Pairing of 26 active protons in the orbits above ²⁰⁸Pb: quasi-spin bounds

Above a frozen core, the model keeps three levels (h9/2, f7/2, i13/2) at ε = 0, 0.9, 1.6 MeV, with room for Ω = 5, 4, 7 time-reversed pairs. All 26 protons are paired (seniority 0). With p_j pairs in level j, and S₊ = Σ S_j₊ creating a pair in any state,
H = 1.8 p₂ + 3.2 p₃ − G S₊S₋, G = 0.1 MeV.
Bound the lowest energy E in this sector.

Bounds are rounded outwards (lower ones down, upper ones up), and the terms that go into them to the safe side. Gaps come from the printed numbers, unless stated otherwise.

The levels are quasi-spins 5/2, 2, 7/2, with S_j₊S_j₋ = p_j(Ω_j − p_j + 1). The Fermi sea p = (5, 4, 4) gives E ≤ 20 − 0.1·(5·1 + 4·1 + 4·4) = 17.5. The total quasi-spin is ≤ 8, so its Casimir gives S₊S₋ ≤ 13·4 = 52 and E ≥ 20 − 0.1·52 = 14.8. The state φ that attains 52 fills each level to 13/16, and has energy (13/16)·29.6 − 5.2 ≤ 18.850.

Schur complement. The state φ draws 13 of 16 places without replacement, so its energy variance is (13·3/15)·[84.64/16 − (29.6/16)²] ≤ 4.8555. Orthogonal to φ the quasi-spin is ≤ 7, so S₊S₋ ≤ 12·3 and H ≥ 20 − 0.1·36 = 16.4. The lower root of (18.85 − E)(16.4 − E) = 4.8555 gives E ≥ 15.103.

Two-level pieces. Write H as a sum of two pieces, each with one step of the spectrum and a share of G, so that E is at least the sum of their minima. With q pairs above level k, a piece is tridiagonal in q, for two quasi-spins that Perron–Frobenius makes maximal.
k | piece | quasi-spins | q | lowest ≥
1 | 1.8 q − 0.029 S₊S₋ | 5/2, 11/2 | 8 to 11 | 13.2667
2 | 1.4 q − 0.071 S₊S₋ | 9/2, 7/2 | 4 to 7 | 3.2494
Piece 1 has diagonal (13.327, 15.185, 17.159, 19.249) and off-diagonal −0.029·(√135, √160, √99). Shifted by −13.2667, its pivots are 0.0603, 0.0355, 0.0980, 5.1 > 0.
Piece 2 has diagonal (3.825, 4.799, 6.057, 7.599) and off-diagonal −0.071·(√135, √192, √147). Shifted by −3.2494, its pivots are 0.576, 0.367, 0.172, 0.053 > 0.
Summing both, E ≥ 16.516.

Barta. No off-diagonal element of H is positive, so E is at least the least local energy Hψ/ψ of any ψ > 0. With the amplitude Π x_j^p_j on each placement of the 13 pairs, Hψ/ψ = Σ 2ε_j p_j − G[13 + (Σ p_j/x_j)(Σ (Ω_j − p_j) x_j)]. For x = 1, 0.57, 0.235, the five lowest of the 10 fillings p and the highest are
(5, 1, 7): 24.2 − 0.1·(13 + 36.5417·1.71) ≥ 16.651
(5, 4, 4): 20 − 0.1·(13 + 29.0389·0.705) ≥ 16.652
(2, 4, 7): 29.6 − 0.1·(13 + 38.8048·3) ≥ 16.658
(4, 2, 7): 26 − 0.1·(13 + 37.2961·2.14) ≥ 16.718
(3, 3, 7): 27.8 − 0.1·(13 + 38.0504·2.57) ≥ 16.721
(3, 4, 6): 26.4 − 0.1·(13 + 35.5495·2.235) ≥ 17.154
So E ≥ 16.651.

Cauchy–Schwarz. Here the hole ordering S₊S₋ = S₋S₊ + 10 does better. With weights w = 0.137, 0.215, 0.648 of sum 1, S₋S₊ ≤ Σ S_j₋S_j₊/w_j, so H ≥ Σ f_j(p_j) − 1 with convex f_j:
f₁ = −(0.1/0.137)(p + 1)(5 − p), increments −2.190, −0.730, 0.730, 2.190, 3.650
f₂ = 1.8 p − (0.1/0.215)(p + 1)(4 − p), increments 0.870, 1.800, 2.730, 3.660
f₃ = 3.2 p − (0.1/0.648)(p + 1)(7 − p), increments 2.428, 2.737, 3.046, 3.354, 3.663, 3.972, 4.280
The 13 smallest increments end at 3.660 (next: 3.663) and give p = (5, 4, 4), so E ≥ 0 + 7.2 + 10.4851 − 1 ≥ 16.685.

The projected BCS state (S₁₊ + 0.53 S₂₊ + 0.2 S₃₊)¹³|0⟩/13! has a squared norm of about 8.44×10⁻⁷, the t¹³ coefficient of (1 + t)⁵ (1 + 0.2809 t)⁴ (1 + 0.04 t)⁷. It has ⟨p⟩ ≈ 4.90, 3.73, 4.37 and, from unrounded values, Σ 2ε_j⟨p_j⟩ ≤ 20.702828 and ⟨S₊S₋⟩ ≥ 39.53287, so E ≤ 20.702828 − 0.1·39.53287 ≤ 16.74955. Barta's least and greatest local energies Hψ/ψ for a converged ψ > 0 (10 components, 10 ms) give 16.74875 ≤ E ≤ 16.74876, with ⟨p⟩ ≈ 4.90, 3.72, 4.38. That upper bound is a gain of 0.75124 MeV on the sea, of which this projected state misses 0.11%.

The column G = 0.1 gives the gap from each lower bound above to 16.74876, as a share of that gain. The other two use their own gains, and retuned, unrounded bounds.
method | G = 0.025 | G = 0.1 | G = 0.4 | time
Casimir | 1432% | 259% | 45% | <1 ms
Schur | 2876% | 219% | 8.2% | <1 ms
two-level pieces | 51% | 31% | 2.2% | 10 ms
Barta | 32% | 13% | 1.2% | 20 ms
Cauchy–Schwarz | 0.36% | 8.5% | 19% | 30 ms